Testing eleven moments of five fermion modes

The c are fermion operators, and n = c†c. Does any state have these means?
  (a) ⟨n₂⟩ = 0.4, ⟨n₃⟩ = 0.42, ⟨n₄⟩ = 0.56, ⟨n₁n₄⟩ = 0.08, ⟨n₃n₄⟩ = 0.08, ⟨n₃n₅⟩ = 0.02, ⟨n₂c†₁c₄⟩ = 0.16, ⟨n₂c†₃c₄⟩ = 0, ⟨n₂c†₃c₅⟩ = 0, ⟨n₄c†₁c₃⟩ = 0.08, ⟨c†₁c†₃c₅c₄⟩ = −0.16
  (b) ⟨n₂⟩ = 0.28, ⟨n₃⟩ = 0.18, ⟨n₄⟩ = 0.5, ⟨n₁n₄⟩ = 0.32, ⟨n₃n₄⟩ = 0.08, ⟨n₃n₅⟩ = 0.08, ⟨n₂c†₁c₄⟩ = −0.16, ⟨n₂c†₃c₄⟩ = −0.2, ⟨n₂c†₃c₅⟩ = 0, ⟨n₄c†₁c₃⟩ = 0.16, ⟨c†₁c†₃c₅c₄⟩ = 0.02
  (c) ⟨n₂⟩ = 0.56, ⟨n₃⟩ = 0.4, ⟨n₄⟩ = 0.76, ⟨n₁n₄⟩ = 0.42, ⟨n₃n₄⟩ = 0.34, ⟨n₃n₅⟩ = 0.36, ⟨n₂c†₁c₄⟩ = −0.06, ⟨n₂c†₃c₄⟩ = 0.1, ⟨n₂c†₃c₅⟩ = 0.06, ⟨n₄c†₁c₃⟩ = 0.16, ⟨c†₁c†₃c₅c₄⟩ = −0.02
  (d) ⟨n₂⟩ = 0.75, ⟨n₃⟩ = 0.65, ⟨n₄⟩ = 0.7, ⟨n₁n₄⟩ = 0.45, ⟨n₃n₄⟩ = 0.3, ⟨n₃n₅⟩ = 0.15, ⟨n₂c†₁c₄⟩ = −0.15, ⟨n₂c†₃c₄⟩ = 0.1, ⟨n₂c†₃c₅⟩ = 0.2, ⟨n₄c†₁c₃⟩ = 0.3, ⟨c†₁c†₃c₅c₄⟩ = −0.2

(a) For A = x₁·c†₁c₄ + x₂·n₂ + x₃·c†₃c₄ + x₄·c†₅c₃ with real x, every state has ⟨A†A⟩ = xᵀMx ≥ 0 (the G condition). Here Mᵢⱼ is the real part of ⟨Oᵢ†Oⱼ⟩, for the operators O in A. The given means are real, so the adjoint of each operator has the same mean:
  M₁₁ = ⟨n₄⟩ − ⟨n₁n₄⟩; M₁₂ = ⟨n₂c†₁c₄⟩; M₁₃ = −⟨n₄c†₁c₃⟩; M₁₄ = ⟨c†₁c†₃c₅c₄⟩
  M₂₂ = ⟨n₂⟩; M₂₃ = ⟨n₂c†₃c₄⟩; M₂₄ = ⟨n₂c†₃c₅⟩
  M₃₃ = ⟨n₄⟩ − ⟨n₃n₄⟩; M₃₄ = 0
  M₄₄ = ⟨n₃⟩ − ⟨n₃n₅⟩
With the given numbers, M = [[0.48, 0.16, −0.08, −0.16], [0.16, 0.4, 0, 0], [−0.08, 0, 0.48, 0], [−0.16, 0, 0, 0.4]]. No principal 2 × 2 minor is negative. Completing squares,
  25xᵀMx = (2/5)(2x₁ + 5x₂)² + (2/5)(−2x₁ + 5x₄)² + (1/3)(−x₁ + 6x₃)² + (127/15)x₁².

No square has a negative coefficient, which proves nothing by itself. But the means are those of −2|11000⟩ + 4|10100⟩ − 2|10010⟩ − |10001⟩ + 4|01010⟩ − 2|00110⟩ + |00101⟩ − 2|00011⟩ (created in the order of the modes), of squared norm 50.

(b) With the given numbers, M = [[0.18, −0.16, −0.16, 0.02], [−0.16, 0.28, −0.2, 0], [−0.16, −0.2, 0.42, 0], [0.02, 0, 0, 0.1]]. Completing squares,
  50xᵀMx = (1/5)(x₁ + 5x₄)² + (2/7)(−4x₁ + 7x₂ − 5x₃)² + (4/1295)(37x₁ − 120x₃)² − (1133/37)x₃².

The squared forms are independent, so a negative coefficient makes xᵀMx negative for some x, and no state has these means. For example, A = n₂ + c†₁c₄ + c†₃c₄ demands ⟨n₂⟩ + 2⟨n₄⟩ − ⟨n₁n₄⟩ − ⟨n₃n₄⟩ + 2⟨n₂c†₁c₄⟩ + 2⟨n₂c†₃c₄⟩ − 2⟨n₄c†₁c₃⟩ ≥ 0, but 0.28 + 2·0.5 − 0.32 − 0.08 + 2·(−0.16) + 2·(−0.2) − 2·0.16 = −0.16.

(c) With the given numbers, M = [[0.34, −0.06, −0.16, −0.02], [−0.06, 0.56, 0.1, 0.06], [−0.16, 0.1, 0.42, 0], [−0.02, 0.06, 0, 0.04]]. Completing squares,
  50xᵀMx = (1/2)(−x₁ + 3x₂ + 2x₄)² + (1/21)(−8x₁ + 5x₂ + 21x₃)² + (1/23730)(565x₁ + 17x₂)² + (12598/565)x₂².

The means pass, and are those of |11100⟩ + 4|11010⟩ + 3|11001⟩ − |10110⟩ + |10101⟩ + 2|10011⟩ + |01101⟩ + |01011⟩ + 4|00111⟩, of squared norm 50.

(d) With the given numbers, M = [[0.25, −0.15, −0.3, −0.2], [−0.15, 0.75, 0.1, 0.2], [−0.3, 0.1, 0.4, 0], [−0.2, 0.2, 0, 0.5]]. Completing squares,
  20xᵀMx = (1/2)(−3x₁ + x₂ + 4x₃)² + (1/2)(x₁ − 3x₂ − 8x₄)² + (2/5)(5x₂ − 4x₄)² − (142/5)x₄².

No state has these means: A = 2c†₁c₄ + c†₃c₄ + c†₅c₃ demands ⟨n₃⟩ + 5⟨n₄⟩ − 4⟨n₁n₄⟩ − ⟨n₃n₄⟩ − ⟨n₃n₅⟩ − 4⟨n₄c†₁c₃⟩ + 4⟨c†₁c†₃c₅c₄⟩ ≥ 0, but 0.65 + 5·0.7 − 4·0.45 − 0.3 − 0.15 − 4·0.3 + 4·(−0.2) = −0.1.